Weighted clusters for the spin-1/2 XXZ model on the stacked checkerboard lattice, J = (1, 1, 1), Δ = 1.5

Spins 1/2 sit on the infinite stacked checkerboard lattice (identical layers directly above each other). Its 3D cell has two sites (A1, A2), and A2(1,0,0) is A2 shifted by (1,0,0) cells. Each cell's eight bonds form three symmetry classes:
class 1, J₁ = 1: A1–A2, A1–A2(1,0,0), A1–A2(0,1,0), A1–A2(1,1,0) (in a layer, making sheets)
class 2, J₂ = 1: A1–A1(0,1,0), A2–A2(1,0,0) (in a layer, making chains)
class 3, J₃ = 1: A1–A1(0,0,1), A2–A2(0,0,1) (between layers, making chains)
H = Σ J (SˣᵢSˣⱼ + SʸᵢSʸⱼ + Δ SᶻᵢSᶻⱼ) counts each bond once, with Δ = 1.5 and ħ = 1. Bound the ground-state energy per site, e.

Bounds are rounded outwards (lower ones down, upper ones up). Unless stated otherwise, gaps and percentages come from the printed numbers.

Let t₁, t₂, t₃ be the means of ⟨SˣSˣ + SʸSʸ⟩ over each class and z₁, z₂, z₃ those of ⟨SᶻSᶻ⟩ over each class. Then e = 2t₁ + t₂ + t₃ + 3z₁ + 1.5 z₂ + 1.5 z₃. One bond splits by its total Sᶻ, with levels −0.875, 0.125, 0.375. Term by term, e ≥ −4 × 0.875 = −3.5000.

Any state bounds e from above. These repeat a unit along the given cell vectors, perhaps with commuting or disjoint gates on top, so that interval arithmetic can evaluate them on the infinite lattice.
optimized unit | repeated by | e ≤
four unentangled spins | (1,0,0) (0,1,0) (0,0,2) | −0.75 + 10⁻⁶
four spins with 16 commuting gates exp(−iθSᶻSᶻ), one a bond, in local axes | (1,0,0) (0,1,0) (0,0,2) | −0.8821
one 16-site cluster | (1,0,2) (1,0,−2) (0,2,0) | −0.8380
one 16-site cluster joined by four 4-site gates | (1,1,0) (1,−1,2) (1,−1,−2) | −0.8818

For Anderson's cluster bound, spread one cell's total couplings, 4 for t₁, 2 for t₂, 2 for t₃, 6 for z₁, 3 for z₂ and 3 for z₃, over the matching terms in a cluster, to make an operator W. Averaged over its symmetry copies, ⟨W⟩ = 2e in the ground state, so e ≥ λ/2 for its lowest eigenvalue λ. The weights can be tuned, and other terms added with weights that cancel over equivalent places, since neither changes that average. These are six of 48 clusters tried with tuned weights, each the best trade-off of bound and simplicity in its size range, except V, picked as a weaker contrast:
I, a triangle with three of its 16 neighbours: A1, A2, A1(0,−1,0), A2(1,0,0), A2(0,0,1), A2(0,0,−1)
II, a triangle with five of its 16 neighbours: A1, A2, A1(0,−1,0), A2(1,0,0), A1(−1,0,0), A1(−1,−1,0), A2(0,0,1), A2(0,0,−1)
III, A1 with its eight neighbours: A1, A1(0,0,1), A1(0,0,−1), A1(0,1,0), A1(0,−1,0), A2, A2(1,0,0), A2(0,1,0), A2(1,1,0)
IV, A1 with its eight neighbours and two further sites: A1, A1(0,0,1), A1(0,0,−1), A1(0,1,0), A1(0,−1,0), A1(0,0,2), A1(0,0,−2), A2, A2(1,0,0), A2(0,1,0), A2(1,1,0)
V, a tetrahedron with eight of its 20 neighbours: A1, A2, A1(0,−1,0), A2(1,0,0), A1(0,0,1), A1(0,0,−1), A2(0,0,1), A2(0,0,−1), A1(0,−1,1), A1(0,−1,−1), A2(1,0,1), A2(1,0,−1)
VI, a class-1 bond with its twelve neighbours: A1, A2, A1(−1,0,0), A2(0,1,0), A1(−1,−1,0), A2(1,1,0), A1(0,1,0), A2(−1,0,0), A1(0,−1,0), A2(1,0,0), A1(0,0,1), A1(0,0,−1), A2(0,0,1), A2(0,0,−1)

The table has certified lower bounds on e, with the number of free weights in brackets. The gap is from a row's best bound to the best trial state's energy, relative to that energy's magnitude, 0.8821.
cluster | sites | bonds by class | equal weights | tuned weights | added pair terms | added four-site terms | gap | seconds
I | 6 | 4+2+2 | −1.1979 | −1.1207 (4) | none free | −1.1204 (6) | 27% | 0.3
II | 8 | 6+3+2 | −1.2676 | −1.1005 (8) | −1.0966 (10) | −1.0907 (61) | 24% | 1
III | 9 | 8+4+2 | −1.1650 | −1.0278 (4) | none free | −1.0212 (6) | 16% | 1
IV | 11 | 8+4+4 | −1.2355 | −1.0143 (6) | −1.0077 (8) | −1.0020 (12) | 14% | 3
V | 12 | 12+6+8 | −1.1112 | −1.0759 (4) | none free | −1.0729 (49) | 22% | 7
VI | 14 | 15+6+4 | −1.2684 | −1.0050 (20) | −0.9989 (44) | not run | 13% | 19
On VI, tuned weights close 68% of the gap from −1.2684 and added pair terms 1.6%. The 11 sites of IV beat the 12 of V by 0.0709.

Number the sites of IV from 1 to 11. Each row's terms share its weight evenly.
for | terms | equal weight | mean in a ground state of that W | tuned weight
t₁ | 1–8, 1–9, 1–10, 1–11 | 2 | −0.085 | 3.22
t₁ | 4–10, 4–11, 5–8, 5–9 | 2 | −0.167 | 0.78
t₂ | 1–4, 1–5 | 1 | −0.085 | 1.61
t₂ | 8–9, 10–11 | 1 | −0.167 | 0.39
t₃ | 1–2, 1–3 | 1 | −0.117 | 1.65
t₃ | 2–6, 3–7 | 1 | −0.438 | 0.35
z₁ | 1–8, 1–9, 1–10, 1–11 | 3 | −0.061 | 4.13
z₁ | 4–10, 4–11, 5–8, 5–9 | 3 | −0.083 | 1.87
z₂ | 1–4, 1–5 | 1.5 | −0.061 | 2.07
z₂ | 8–9, 10–11 | 1.5 | −0.083 | 0.93
z₃ | 1–2, 1–3 | 1.5 | −0.103 | 3.05
z₃ | 2–6, 3–7 | 1.5 | −0.239 | −0.05
Equal weights let t₃ be −0.438 on 2–6 but −0.117 on the equivalent 1–2. Tuning gives these two terms the weights 0.18 and 0.83, and both means become −0.188 in a mixture of the tuned W's lowest states. For total Sᶻ = 1/2, 3/2, 5/2, 7/2, 9/2, W's lowest levels are −2.0285, −2.0292, −2.0201, −1.9878, −1.9404, and no other sector goes below the least of them. With these rounded weights, interval Cholesky factorization proves W ≥ −2.0293, so e ≥ −1.0147. The table's −1.0143 comes from a separate certificate, with the weights tuned to seven decimals.

That optimum still tells apart operators that the lattice makes equivalent. Added terms equalize the sets (a) and (b) in turn.
set | added terms | mean just before its turn | weight
(a) | Sᶻ₁Sᶻ₆, Sᶻ₁Sᶻ₇ | 0.132 | −0.82
(a) | Sᶻ₂Sᶻ₃ | 0.169 | 0.82
(b) | SˣSˣ + SʸSʸ on 1–6, 1–7 | 0.097 | −0.43
(b) | SˣSˣ + SʸSʸ on 2–3 | 0.108 | 0.43
The twelve earlier weights are now 3.18, 0.82, 1.59, 0.41, 1.69, 0.31, 4.22, 1.78, 2.11, 0.89, 3.59, −0.59. With this rounding, W ≥ −2.0161, so e ≥ −1.0081, a gain of 0.0066. With unrounded weights, the two steps bring 83% and 17% of the gain. The table's −1.0077 comes from a separate certificate, with the weights tuned to seven decimals.

The best lower bound is the table's entry for VI with added pair terms, whose certificate isn't printed. So −0.9989 ≤ e ≤ −0.8821, which is 0.1321 to 0.2489 below the unentangled state's −0.75. Diagonalizing 14 sites with periods (1,1,−2) (1,0,2) (1,−1,−1) gives an uncertified −0.8416, which the upper bound rules out for the infinite lattice.
uncertified mean | optimum of cluster VI | best trial state | difference × coefficient in e
t₁ | −0.0722 | −0.0750 | −0.0056
t₂ | −0.0988 | 0.0112 | 0.1100
t₃ | −0.1926 | −0.0901 | 0.1025
z₁ | −0.0329 | −0.2138 | −0.5427
z₂ | −0.1262 | 0.2083 | 0.5018
z₃ | −0.1835 | −0.2163 | −0.0492
The last column adds up to 0.1168, which is cluster VI's gap.

Retuning cluster IV, without added terms, at other values of Δ gives these bounds, beside some of its uncertified means:
Δ | e ≥ | z₁ | z₂ | z₃
0 | −0.6469 | −0.03 | −0.03 | −0.06
0.5 | −0.7347 | −0.04 | −0.04 | −0.08
1 | −0.8448 | −0.05 | −0.05 | −0.13
2 | −1.2133 | −0.07 | −0.07 | −0.20
2.5 | −1.4278 | −0.08 | −0.08 | −0.21
3.5 | −1.8828 | −0.08 | −0.08 | −0.23
Used as a trial state at another Δ, the original ground state has energy e + (2z₁ + z₂ + z₃)(Δ − 1.5), which can't be below that row's bound. Since e ≤ −0.8821, Δ = 3.5 gives 2z₁ + z₂ + z₃ ≥ (−1.8828 + 0.8821)/2 ≥ −0.501 and Δ = 0 gives 2z₁ + z₂ + z₃ ≤ (−0.6469 + 0.8821)/(−1.5) ≤ −0.156.